Temple and Schur bounds for Fe₃ as a sulfide-bridged triangle

All 3 sites are Fe³⁺ (s = 5/2). H = Σ J Sᵢ·Sⱼ over 3 bonds (model values, cm⁻¹):
J = 230 on 1–2
J = 220 on 2–3
J = 200 on 1–3
Bound E(S), the lowest energy of total spin S, and find the ground state's spin.

Bounds are rounded outwards (lower ones down, upper ones up), and the squared elements w and the terms of Schur's sum are rounded up. Errors and differences come from the printed numbers.

With S(…) summing spins, H is H₀ = 200 S₁·S₃ + 220 S(1,3)·S₂ plus V = 10 S₁·S₂. If S(1,3) has spin a, H₀ has Kambe's levels ε = −10 a(a+1) + 110 S(S+1) − 2712.5. Also 10 S₁·S₂ ≥ −10×(5/2)×(5/2 + 1) = −87.5.

By Weyl, a sector's nth level is at least its nth ε − 87.5; ρ is this bound for n = 2. Its first Kambe state has ⟨H⟩ = η ≥ E, where each bond of V adds J × projection factors × the dot product of the groups it joins. V's squared elements w to other states follow from 6j symbols, and only nonzero ones are listed. Temple gives E ≥ η − Σw/(ρ − η) if η < ρ. The Schur complement gives E ≥ L if L < ρ and Σ w/(ε − 87.5 − L) ≤ η − L.

S = 3/2, 4 multiplets: a = 4 at ε = −2500, 3 at −2420, 2 at −2360, 1 at −2320.
  η = −2500 + 10×(1/2)×(−25/2) = −2562.5, and ρ = −2507.5.
  To a = 3 at −2420: w = 10²×75/28 < 267.9
  Temple: E ≥ −2562.5 − 267.9/55 ≥ −2567.38.
  Schur: L = −2567.01 works, as 267.9/59.51 ≤ 4.502 ≤ 4.51.

S = 1/2, 2 multiplets: a = 3 at ε = −2750, 2 at −2690.
  η = −2750 + 10×(1/2)×(−10) = −2800, and ρ = −2777.5.
  To a = 2 at −2690: w = 10²×27/16 = 168.75
  Temple: E ≥ −2800 − 168.75/22.5 ≥ −2807.50.
  Schur: L = −2805.94 works, as 168.75/28.44 ≤ 5.934 ≤ 5.94.

Diagonalization certifies −2565.2015 ≤ E(3/2) ≤ −2565.2014. Errors from that upper end, relative to η − E ≈ −2562.5 + 2565.2014 = 2.7014, with Schur and Ritz keeping the lowest Kambe states exactly:
  Weyl: ≥ −2587.5 (825%)
  Temple: ≥ −2567.38 (81%)
  1 state: ≥ −2567.01 (67%), ≤ −2562.5 (100%)
  2 states: ≥ −2565.248 (1.7%), ≤ −2565.110 (3.4%)
  3 states: ≥ −2565.2023 (0.033%), ≤ −2565.1994 (0.074%)
Second-order perturbation theory, −2562.5 − 267.9/80 ≈ −2565.85, is too low by 24% of η − E.

For other spins Weyl gives E(5/2) ≥ −2137.5 from a = 5, E(7/2) ≥ −1367.5 from a = 5, E(9/2) ≥ −377.5 from a = 5, and no less for the rest. So S = 1/2 is lowest, by between −2565.2015 + 2800 = 234.7985 and −2565.2014 + 2805.94 = 240.7386 cm⁻¹.